The saturation field of the spin-½ XXZ bond-alternating chain

Each cell n ∈ ℤ has spins aₙ and bₙ of length ½ (ħ = 1), and

H = H₀ − h Sᶻ_total, with H₀ = Σₙ [aˣₙbˣₙ + aʸₙbʸₙ + 2 aᶻₙbᶻₙ − 0.5 (bˣₙaˣₙ₊₁ + bʸₙaʸₙ₊₁) − bᶻₙaᶻₙ₊₁].

Bracket h_sat, the least h at which the polarized state is a ground state.

Bounds and percentage ranges are rounded outwards (lower ends down, upper ends up). Excesses come from the printed numbers.

The polarized state has ⟨H₀⟩ = 2 × 1/4 − 1/4 = 0.25 per cell. A magnon (one spin lowered by a step) of momentum k costs an eigenvalue of h + T, where the Hermitian matrix T has

T_aa = −0.5, T_bb = −0.5, T_ab = 0.5 − 0.25 e^(−ik).

With u = cos k, det(h + T) = h² − h + 0.25u − 0.0625. This is (h − 0.75)(h − 0.25) at k = 0 and (h − 1.25)(h + 0.25) at k = π. Over all k, the largest root in h occurs at k = π. Below it a magnon lowers the energy, so h_sat ≥ h₁ = 1.25, where det(h + T) = 0.25(u + 1).

For each spin let ν = ½ − Sᶻ and β = S⁺. Then, summing the quadratic form over sites, H = const + β†(h + T)β + V, with

V = Σₙ [2 ν(aₙ)ν(bₙ) − ν(bₙ)ν(aₙ₊₁)].

At h = 1.25, with |A|² = A†A, β†(h + T)β = Σₙ [(1/2) |a⁺ₙ + b⁺ₙ|² + (1/4) |b⁺ₙ − a⁺ₙ₊₁|²]. Magnons attract through ν(bₙ)ν(aₙ₊₁), so h₁ might not suffice.

N magnons that change H₀ by E prove h_sat ≥ −E/N. On Bloch sums of the magnon pairs a₁a₂, a₁b₂, b₁a₂ and b₁b₂ with momentum 0, H₀ changes by [[−1, 0.5, 0.5, 0], [0.5, −1, 0, 0.5], [0.5, 0, −2, 0.5], [0, 0.5, 0.5, −1]], with lowest level at most −2.4516, so h_sat ≥ 1.2258, not yet above h₁. Each row below limits the span from the first magnon to the last, in sites ordered a₁, b₁, a₂, …, which cramps the larger N.

N | greatest span | states | momentum | mean span | h_sat ≥ | above h₁?
2 | 48 | 96 | 0 | 2.5 | 1.27310 | yes
3 | 24 | 552 | π | 6.2 | 1.27362 | yes
4 | 16 | 1120 | 0 | 7.9 | 1.27735 | yes
5 | 12 | 990 | π | 8.5 | 1.27411 | yes
6 | 12 | 1584 | 0 | 9.8 | 1.27116 | yes

The four magnons favour b₁a₂b₃a₄ (8.2%), b₁a₂b₄a₅ (4.7%) and a₁a₂b₃a₄ (2.5%), with the rest spread over other configurations. A matrix-product state of bond dimension 16 has ⟨H₀⟩ ≤ −1.038950 and ⟨Sᶻ⟩ ≥ −0.000001 per cell, which gives h_sat ≥ (0.25 + 1.038950)/(1 + 0.000001) ≥ 1.28894.

From above, H is the sum of the translates of

K = aˣ₁bˣ₁ + aʸ₁bʸ₁ + 2 aᶻ₁bᶻ₁ − (1/2) (bˣ₁aˣ₂ + bʸ₁aʸ₂) − bᶻ₁aᶻ₂ − h[(1/2) (aᶻ₁ + aᶻ₂) + bᶻ₁],

whose polarized state lies below all its states with 1, 2 and 3 magnons beyond h ≈ 2.28604, 1.013 and 0.000, so h_sat ≤ 2.287. Longer runs of sites, and added terms that cancel between translates, give these upper bounds:

best cluster tried of each length | equal shares | best terms added | excess over 1.28894 | time
a₁b₁a₂ | 2.287 | 1.333 | 3.4% | 0.03 s
a₁…b₂ | 1.319 | 1.319 | 2.3% | 0.03 s
a₁…a₃ | 1.815 | 1.2972 | 0.64% | 0.05 s
a₁…b₃ | 1.311 | 1.2955 | 0.51% | 0.06 s
a₁…a₄ | 1.657 | 1.2908 | 0.14% | 0.1 s
a₁…b₄ | 1.315 | 1.2908 | 0.14% | 0.3 s
a₁…a₅ | 1.578 | 1.28956 | 0.048% | 3 s

So 1.28894 ≤ h_sat ≤ 1.28956, which exceeds h₁ by 3.1 to 3.2%. The lower bound comes from the matrix-product state, and the upper from the row a₁…a₅, by separate certificates that are not printed.

With coupling g on bᶻₙaᶻₙ₊₁, and 2, 3 and 4 magnons kept within spans of only 32, 16 and 10 sites, which can understate or hide their binding:

g | h₁ | reached at | from 2 to 4 magnons | best upper bound on a₁…b₄
−0.25 | 1.625 | k = π | not needed | 1.6251
−0.5 | 1.5 | k = π | not needed | 1.5001
−1.5 | 1 | k = π | 1.1809 (N = 4) | 1.2117
−2 | 0.75 | k = π | 1.1319 (N = 4) | 1.1562
−3 | 0.25 | k = π | 1.0855 (N = 4) | 1.0961